Frustrating spins 1 on a centred octahedron

All 7 sites have spin s = 1. H = Σ J Sᵢ·Sⱼ over 18 bonds:
J = 4 on 1–3, 1–5, 2–3, 2–5, 3–4, 3–6, 4–5, 5–6
J = 1 on 3–7, 5–7
J = x on 1–2, 1–4, 1–7, 2–6, 2–7, 4–6, 4–7, 6–7
As x rises from 0, bound the first point x* at which the ground state's total spin changes.

Bounds are rounded outwards (lower ones down, upper ones up), and the intercepts and slopes of the states' lines are rounded up. Percentages come from the printed bounds.

Write H = A + xB. For x ≤ 0, Lieb–Mattis applies to the sublattices {1,2,4,6,7} and {3,5}, of spins 5×1 = 5 and 2×1 = 2, so S = 3. Let E be the lowest energy with S = 3, and F that of the other 7 sectors. Certified diagonalization (<0.1 s) gives, at x = 0:
S | multiplets | energy ≥ | slope ⟨B⟩ ≤
0 | 36 | −30.001 | −3.999
1 | 91 | −38.001 | −0.999
2 | 105 | −39.521 | 2.661
3 | 84 | −41.568 | 7.722
4 | 49 | −28.462 | 7.617
5 | 21 | −11.543 | 7.654
6 | 6 | 9.263 | 7.792
The one sector left out has energy ≥ 33.999.

Split B into solvable pieces, with S(…) summing spins:
  0.5 S(1,6)·S(2,4) ≥ −0.5×2×(2 + 1) = −3
  0.25 S(1,2,7)² ≥ 0; likewise S(1,4,7)², S(2,6,7)² and S(4,6,7)²
Pairs in several pieces get their full J: 2×0.5 = 1 on 1–2, 1–7 (and pairs equivalent by symmetry). Subtract the squares' s(s+1) terms, 3×2 = 6. So B ≥ −3 − 6 = −9. By Weyl, F ≥ −39.521 − 9x while E's state at x = 0 gives E ≤ −41.567 + 7.722x, so x* ≥ 2.046/16.722 ≥ 0.122.

E and F are concave, so they lie above their chords and below their states' lines ⟨A⟩ + x⟨B⟩. The spin holds while one of E's lines is under F's chords, and has changed once one of F's lines is under E's chords. A coarse scan first finds the spin changed at x = 0.5, so start there.
x = 0.5: E ≥ −37.738 with line −41.53 + 7.587x, and F ≥ −38.501 (S = 1) with line −37.999 − 0.999x.
  −41.53 + 7.587x minus F's chord is −2.009 at 0 and 0.7645 at 0.5, so x* ≥ 0.5×2.009/2.7735 ≥ 0.362.
  S = 2's line from x = 0, −39.52 + 2.661x, minus E's chord is 2.048 at 0 and −0.4515 at 0.5, so x* ≤ 0.5×2.048/2.4995 ≤ 0.410.
x = 0.4: E ≥ −38.498 with line −41.545 + 7.621x, and F ≥ −38.475 (S = 2) with line −39.5 + 2.563x.
  [0, 0.4] is safe: at worst, at 0.4, −38.496 < −38.475.
  −41.545 + 7.621x minus F's chord is −0.0216 at 0.4 and 0.7665 at 0.5, so x* ≥ 0.4 + 0.1×0.0216/0.7881 ≥ 0.4027.
  −39.5 + 2.563x minus E's chord is 0.0232 at 0.4 and −0.4805 at 0.5, so x* ≤ 0.4 + 0.1×0.0232/0.5037 ≤ 0.4047.
x = 0.405: E ≥ −38.4595 with line −41.5451 + 7.6189x, and F ≥ −38.4622 (S = 2) with line −39.4994 + 2.5614x.
  −41.5451 + 7.6189x minus F's chord is −0.02254 at 0.4 and 0.0027545 at 0.405, so x* ≥ 0.4 + 0.005×0.02254/0.0252945 ≥ 0.4044.
  −39.4994 + 2.5614x minus E's chord is 0.02316 at 0.4 and −0.002533 at 0.405, so x* ≤ 0.4 + 0.005×0.02316/0.025693 ≤ 0.4046.

So 0.4044 ≤ x* ≤ 0.4046. The width is 0.049% of the lower end, and Weyl's bound reached 30% of that end. To first order in x, S = 2 would cross at (−39.521 + 41.568)/(7.722 − 2.661) ≈ 0.404. Classical spins start to cant near 0.471. Further diagonalization finds a ground state with S = 2 at x = 0.406; S = 1 at x = 0.5, 1, 1.5 and 2; S = 0 at x = 3 and 5; S = 1 at x = 10.